The zero-point energy of springs on a graph of five sites and five bonds

Each site has a position x and a momentum p = −i∂/∂x. Enclose the lowest eigenvalue E₀ of
  (a) 2H = Σ pᵢ² + 2x₁² + 2x₂² + 2x₃² + 2x₄² + 2x₅² + (x₁ − x₂)² + (x₁ − x₃)² + (x₂ − x₃)² + (x₃ − x₄)² + (x₄ − x₅)²
  (b) 2H = Σ pᵢ² + 4x₁² + 4x₂² + 3x₃² + x₄² + 4x₅² + (x₁ − x₂)² + 3(x₁ − x₃)² + 3(x₂ − x₃)² + (x₃ − x₄)² + 4(x₄ − x₅)²
  (c) 2H = Σ pᵢ² + x₁² + x₂² + x₃² + x₄² + 3x₅² + (x₁ − x₂)² + 4(x₁ − x₃)² + 4(x₂ − x₃)² + (x₃ − x₄)² + (x₄ − x₅)²

Bounds are rounded outwards (lower ones down, upper ones up), and the rounded matrix W has its diagonal lowered where the proof needs it. Percentages come from the rounded numbers as printed.

(a) The potential is xᵀKx/2, with K = [[4, −1, −1, 0, 0], [−1, 4, −1, 0, 0], [−1, −1, 5, −1, 0], [0, 0, −1, 4, −1], [0, 0, 0, −1, 3]]. Dropping the springs gives E₀ ≥ 5√2/2 ≥ 3.5355, and a product of Gaussians gives E₀ ≤ ½Σ√Kᵢᵢ = 3 + √3/2 + √5/2 ≤ 4.9841. The exact answer is ½ tr √K, so let W be a rounded, symmetric √K. With A = ∇ + Wx and R = K − W², 2H = A†·A + ΣWᵢᵢ + xᵀRx. If R is diagonally dominant then R ⪰ 0, and ½ tr W is a lower bound. The energy of the state exp(−xᵀWx/2) exceeds that by ¼ tr(RW⁻¹), which is at most (tr R)/(4w) if W ⪰ w > 0.

Take W = [[1.8, −0.3, −0.3, 0, 0], [−0.3, 1.8, −0.3, 0, 0], [−0.3, −0.3, 2, −0.2, 0], [0, 0, −0.2, 1.8, −0.3], [0, 0, 0, −0.3, 1.6]].
Then R = [[0.58, −0.01, 0.05, −0.06, 0], [−0.01, 0.58, 0.05, −0.06, 0], [0.05, 0.05, 0.78, −0.24, −0.06], [−0.06, −0.06, −0.24, 0.63, 0.02], [0, 0, −0.06, 0.02, 0.35]], whose diagonal dominates by 0.46, 0.46, 0.38, 0.25, 0.27. So E₀ ≥ 4.5. Gershgorin's discs give w = 1.2, and E₀ ≤ 4.5 + 2.92/(4·1.2) = 613/120 ≤ 5.1084, which does not improve on the earlier upper bound.

Take W = [[1.9, −0.25, −0.25, 0, 0], [−0.25, 1.9, −0.25, 0, 0], [−0.25, −0.25, 2.15, −0.25, 0], [0, 0, −0.25, 1.9, −0.25], [0, 0, 0, −0.25, 1.65]].
Then R = [[0.265, −0.1125, −0.05, −0.0625, 0], [−0.1125, 0.265, −0.05, −0.0625, 0], [−0.05, −0.05, 0.19, 0.0125, −0.0625], [−0.0625, −0.0625, 0.0125, 0.265, −0.1125], [0, 0, −0.0625, −0.1125, 0.215]], whose diagonal dominates by 0.04, 0.04, 0.015, 0.015, 0.04. So E₀ ≥ 4.75. Gershgorin's discs give w = 1.4, and E₀ ≤ 4.75 + 1.2/(4·1.4) = 139/28 ≤ 4.9643.

Hence 4.75 ≤ E₀ ≤ 4.9643, a gap of 15% of the upper bound on what the springs add (4.9643 − 3.5355 = 1.4288). Numerically (uncertified) E₀ ≈ 4.8988, so the lower bound has 69% of the slack.

(b) Now K = [[8, −1, −3, 0, 0], [−1, 8, −3, 0, 0], [−3, −3, 10, −1, 0], [0, 0, −1, 6, −4], [0, 0, 0, −4, 8]]. Without springs, E₀ ≥ 7/2 + √3/2 ≥ 4.3660, and a product of Gaussians gives E₀ ≤ ½Σ√Kᵢᵢ = 3√2 + √6/2 + √10/2 ≤ 7.0486.

Take W = [[2.6, −0.2, −0.5, 0, 0], [−0.2, 2.6, −0.5, 0, 0], [−0.5, −0.5, 2.9, −0.2, 0], [0, 0, −0.2, 2.2, −0.8], [0, 0, 0, −0.8, 2.6]].
Then R = [[0.95, −0.21, −0.35, −0.1, 0], [−0.21, 0.95, −0.35, −0.1, 0], [−0.35, −0.35, 1.05, 0.02, −0.16], [−0.1, −0.1, 0.02, 0.48, −0.16], [0, 0, −0.16, −0.16, 0.6]], whose diagonal dominates by 0.29, 0.29, 0.17, 0.1, 0.28. So E₀ ≥ 6.45. Gershgorin's discs give w = 1.2, and E₀ ≤ 6.45 + 4.03/(4·1.2) = 3499/480 ≤ 7.2896, which does not improve on the earlier upper bound.

Take W = [[2.7, −0.25, −0.55, 0, 0], [−0.25, 2.7, −0.55, 0, 0], [−0.55, −0.55, 3, −0.2, −0.05], [0, 0, −0.2, 2.2, −0.8], [0, 0, −0.05, −0.8, 2.65]].
Then R = [[0.345, 0.0475, −0.0025, −0.11, −0.0275], [0.0475, 0.345, −0.0025, −0.11, −0.0275], [−0.0025, −0.0025, 0.3525, 0, 0.1225], [−0.11, −0.11, 0, 0.48, −0.13], [−0.0275, −0.0275, 0.1225, −0.13, 0.335]], whose diagonal dominates by 0.1575, 0.1575, 0.225, 0.13, 0.0275. So E₀ ≥ 6.625. Gershgorin's discs give w = 1.2, and E₀ ≤ 6.625 + 1.8575/(4·1.2) ≤ 7.0120.

Hence 6.625 ≤ E₀ ≤ 7.0120, a gap of 15% of the upper bound on what the springs add (7.012 − 4.366 = 2.646). Numerically E₀ ≈ 6.8094, so the upper bound has 52% of the slack.

(c) Now K = [[6, −1, −4, 0, 0], [−1, 6, −4, 0, 0], [−4, −4, 10, −1, 0], [0, 0, −1, 3, −1], [0, 0, 0, −1, 4]]. Without springs, E₀ ≥ 2 + √3/2 ≥ 2.8660, and a product of Gaussians gives E₀ ≤ ½Σ√Kᵢᵢ = 1 + √3/2 + √6 + √10/2 ≤ 5.8967.

Keeping only the diagonal and the bonds, take W = [[2.1, −0.4, −0.8, 0, 0], [−0.4, 2.1, −0.8, 0, 0], [−0.8, −0.8, 2.7, −0.2, 0], [0, 0, −0.2, 1.5, −0.3], [0, 0, 0, −0.3, 1.9]].
Then R = [[0.79, 0.04, −0.48, −0.16, 0], [0.04, 0.79, −0.48, −0.16, 0], [−0.48, −0.48, 1.39, −0.16, −0.06], [−0.16, −0.16, −0.16, 0.62, 0.02], [0, 0, −0.06, 0.02, 0.3]], whose diagonal dominates by 0.11, 0.11, 0.21, 0.12, 0.22. So E₀ ≥ 5.15. Gershgorin's discs give w = 0.9, and E₀ ≤ 5.15 + 3.89/(4·0.9) = 2243/360 ≤ 6.2306, which does not improve on the earlier upper bound.

Take W = [[2.24, −0.38, −0.84, −0.06, 0], [−0.38, 2.24, −0.84, −0.06, 0], [−0.84, −0.84, 2.9, −0.24, −0.02], [−0.06, −0.06, −0.24, 1.66, −0.28], [0, 0, −0.02, −0.28, 1.94]].
Then R = [[0.1288, −0.0068, −0.016, 0.0096, −0.0336], [−0.0068, 0.1288, −0.016, 0.0096, −0.0336], [−0.016, −0.016, 0.1208, −0.012, 0.0296], [0.0096, 0.0096, −0.012, 0.1012, 0.0032], [−0.0336, −0.0336, 0.0296, 0.0032, 0.1576]], whose diagonal dominates by 0.0628, 0.0628, 0.0472, 0.0668, 0.0576. So E₀ ≥ 5.49. Gershgorin's discs give w = 0.96, and E₀ ≤ 5.49 + 0.6372/(4·0.96) ≤ 5.6560.

Hence 5.49 ≤ E₀ ≤ 5.6560, a gap of 5.9% of the upper bound on what the springs add (5.656 − 2.866 = 2.79). Numerically E₀ ≈ 5.5724, so the upper bound has 50% of the slack.